Closed walks for free fermions on a hexagonal prism

Each site has one fermion mode, and the number of particles is free. Enclose the lowest eigenvalue E₀ of
  (a) H = (−c₁†c₂ − c₁†c₆ − c₁†c₇ − c₂†c₃ − c₂†c₈ − c₃†c₄ − c₃†c₉ − c₄†c₅ − c₄†c₁₀ − c₅†c₆ − c₅†c₁₁ − c₆†c₁₂ − c₇†c₈ − c₇†c₁₂ − c₈†c₉ − c₉†c₁₀ − c₁₀†c₁₁ − c₁₁†c₁₂ + h.c.)
  (b) H = (−c₁†c₂ − c₁†c₆ − c₁†c₇ − c₂†c₃ − c₂†c₈ − c₃†c₄ − c₃†c₉ − c₄†c₅ − c₄†c₁₀ − c₅†c₆ − c₅†c₁₁ − c₆†c₁₂ − c₇†c₈ − c₇†c₁₂ − c₈†c₉ − c₉†c₁₀ − c₁₀†c₁₁ − c₁₁†c₁₂ + h.c.) − c₁†c₁ − c₂†c₂ − c₃†c₃ − c₄†c₄ − c₅†c₅ − c₆†c₆ − c₇†c₇ − c₈†c₈ − c₉†c₉ − c₁₀†c₁₀ − c₁₁†c₁₁ − c₁₂†c₁₂
  (c) H = (−c₁†c₂ − c₁†c₆ − 2c₁†c₇ − c₂†c₃ − 2c₂†c₈ − c₃†c₄ − 2c₃†c₉ − c₄†c₅ − 2c₄†c₁₀ − c₅†c₆ − 2c₅†c₁₁ − 2c₆†c₁₂ − c₇†c₈ − c₇†c₁₂ − c₈†c₉ − c₉†c₁₀ − c₁₀†c₁₁ − c₁₁†c₁₂ + h.c.) + c₁†c₁ + c₂†c₂ + c₃†c₃ + c₄†c₄ + c₅†c₅ + c₆†c₆ + c₇†c₇ + c₈†c₈ + c₉†c₉ + c₁₀†c₁₀ + c₁₁†c₁₁ + c₁₂†c₁₂
  (d) H = (−c₁†c₂ − c₁†c₆ − 2c₁†c₇ − c₂†c₃ − 2c₂†c₈ − c₃†c₄ − 2c₃†c₉ − c₄†c₅ − 2c₄†c₁₀ − c₅†c₆ − 2c₅†c₁₁ − 2c₆†c₁₂ − c₇†c₈ − c₇†c₁₂ − c₈†c₉ − c₉†c₁₀ − c₁₀†c₁₁ − c₁₁†c₁₂ + h.c.)

Bounds, including intermediate ones, are rounded outwards (lower ones down, upper ones up). Percentages come from the rounded numbers as printed.

(a) Let T be the one-particle matrix. Filling its negative levels gives E₀ = (tr T − S)/2, with S = tr |T|. S is bounded through the traces of powers of T, which are sums over closed walks. Here tr T = 0. Applied to each site's unit vector, T, T² and T³ give
  site 1 (and 2, 3, 4, 5, 6, 7, 8, 9, 10, 11, 12, in another order): (0, −1, 0, 0, 0, −1, −1, 0, 0, 0, 0, 0), (3, 0, 1, 0, 1, 0, 0, 2, 0, 0, 0, 2), (0, −6, 0, −2, 0, −6, −7, 0, −3, 0, −3, 0)
Their squared norms add up to tr T² = 12·3 = 36, tr T⁴ = 12·19 = 228 and tr T⁶ = 12·143 = 1716. By Hölder's inequality, √((tr T²)³/tr T⁴) ≤ S ≤ √(n tr T²) for n sites. That is √(36³/228) ≤ S ≤ √(12·36), or 14.3049 ≤ S ≤ 20.7847.

By the rows' sums of absolute values, every level has a size x between 0 and 3. Sum over the levels a polynomial that is nonnegative there, and whose only odd power is x:
  (x − 1)²(3 − x)(x + 5) = −x⁴ + 18x² − 32x + 15, so S ≤ (−228 + 18·36 + 15·12)/32 = 75/4 = 18.75
  (x² − 4x + 3)²(x² + 8x + 19) = x⁶ − 23x⁴ + 235x² − 384x + 171, so S ≤ (1716 − 23·228 + 235·36 + 171·12)/384 = 291/16 = 18.1875
  x(x − 2)²(3 − x)(7x² + 49x + 100) = −7x⁶ + 131x⁴ − 1012x² + 1200x, so S ≥ (7·1716 − 131·228 + 1012·36)/1200 = 15.48
Finally, E₀ = −S/2.

Hence −9.0938 ≤ E₀ ≤ −7.74, a gap of 17% of the upper bound's depth below the spectrum's mean (at 0). Numerically (uncertified) E₀ ≈ −8.0000, so the lower bound has 81% of the slack.

(b) Here tr T = −12. Applied to each site's unit vector, T, T² and T³ give
  site 1 (and 2, 3, 4, 5, 6, 7, 8, 9, 10, 11, 12): (−1, −1, 0, 0, 0, −1, −1, 0, 0, 0, 0, 0), (4, 2, 1, 0, 1, 2, 2, 2, 0, 0, 0, 2), (−10, −9, −3, −2, −3, −9, −10, −6, −3, 0, −3, −6)
So tr T² = 12·4 = 48, tr T⁴ = 12·38 = 456 and tr T⁶ = 12·474 = 5688. By Hölder's inequality, √(48³/456) ≤ S ≤ √(12·48), or 15.5732 ≤ S ≤ 24.

Now x ≤ 4:
  (2x − 3)²(4 − x)(x + 7) = −4x⁴ + 139x² − 363x + 252, so S ≤ (−4·456 + 139·48 + 252·12)/363 = 2624/121 ≤ 21.6860
  (x² − 5x + 5)²(x² + 10x + 30) = x⁶ − 35x⁴ + 575x² − 1250x + 750, so S ≤ (5688 − 35·456 + 575·48 + 750·12)/1250 = 21.0624
  x(2x − 5)²(4 − x)(36x² + 324x + 845) = −144x⁶ + 4504x⁴ − 56325x² + 84500x, so S ≥ (144·5688 − 4504·456 + 56325·48)/84500 ≥ 17.3828
Finally, E₀ = (−12 − S)/2.

Hence −16.5312 ≤ E₀ ≤ −14.6914, a gap of 21% of the upper bound's depth below the spectrum's mean (at −6). Numerically E₀ ≈ −16.0000, so the upper bound has 71% of the slack.

(c) Here tr T = 12. Applied to each site's unit vector, T, T² and T³ give
  site 1 (and 2, 3, 4, 5, 6, 7, 8, 9, 10, 11, 12): (1, −1, 0, 0, 0, −1, −2, 0, 0, 0, 0, 0), (7, −2, 1, 0, 1, −2, −4, 4, 0, 0, 0, 4), (19, −18, 3, −2, 3, −18, −26, 12, −6, 0, −6, 12)
So tr T² = 12·7 = 84, tr T⁴ = 12·107 = 1284 and tr T⁶ = 12·2067 = 24804. By Hölder's inequality, √(84³/1284) ≤ S ≤ √(12·84), or 21.4850 ≤ S ≤ 31.7491.

Now x ≤ 5:
  (x − 2)²(5 − x)(x + 9) = −x⁴ + 57x² − 196x + 180, so S ≤ (−1284 + 57·84 + 180·12)/196 = 1416/49 ≤ 28.8980
  (x² − 6x + 7)²(x² + 12x + 43) = x⁶ − 51x⁴ + 1191x² − 3024x + 2107, so S ≤ (24804 − 51·1284 + 1191·84 + 2107·12)/3024 = 3527/126 ≤ 27.9921
  x(x − 3)²(5 − x)(11x² + 121x + 384) = −11x⁶ + 518x⁴ − 9531x² + 17280x, so S ≥ (11·24804 − 518·1284 + 9531·84)/17280 = 8507/360 ≥ 23.6305
Finally, E₀ = (12 − S)/2.

Hence −7.9961 ≤ E₀ ≤ −5.8152, a gap of 18% of the upper bound's depth below the spectrum's mean (at 6). Numerically E₀ ≈ −7.0000, so the upper bound has 54% of the slack.

(d) Here tr T = 0. Applied to each site's unit vector, T, T² and T³ give
  site 1 (and 2, 3, 4, 5, 6, 7, 8, 9, 10, 11, 12): (0, −1, 0, 0, 0, −1, −2, 0, 0, 0, 0, 0), (6, 0, 1, 0, 1, 0, 0, 4, 0, 0, 0, 4), (0, −15, 0, −2, 0, −15, −20, 0, −6, 0, −6, 0)
So tr T² = 12·6 = 72, tr T⁴ = 12·70 = 840 and tr T⁶ = 12·926 = 11112. By Hölder's inequality, √(72³/840) ≤ S ≤ √(12·72), or 21.0794 ≤ S ≤ 29.3939.

Now x ≤ 4:
  (2x − 3)²(4 − x)(x + 7) = −4x⁴ + 139x² − 363x + 252, so S ≤ (−4·840 + 139·72 + 252·12)/363 = 3224/121 ≤ 26.6447
  (x² − 5x + 5)²(x² + 10x + 30) = x⁶ − 35x⁴ + 575x² − 1250x + 750, so S ≤ (11112 − 35·840 + 575·72 + 750·12)/1250 = 25.6896
  x(x − 3)²(4 − x)(5x² + 50x + 147) = −5x⁶ + 188x⁴ − 3051x² + 5292x, so S ≥ (5·11112 − 188·840 + 3051·72)/5292 = 9776/441 ≥ 22.1678
Finally, E₀ = −S/2.

Hence −12.8448 ≤ E₀ ≤ −11.0839, a gap of 16% of the upper bound's depth below the spectrum's mean (at 0). Numerically E₀ ≈ −12.0000, so the upper bound has 52% of the slack.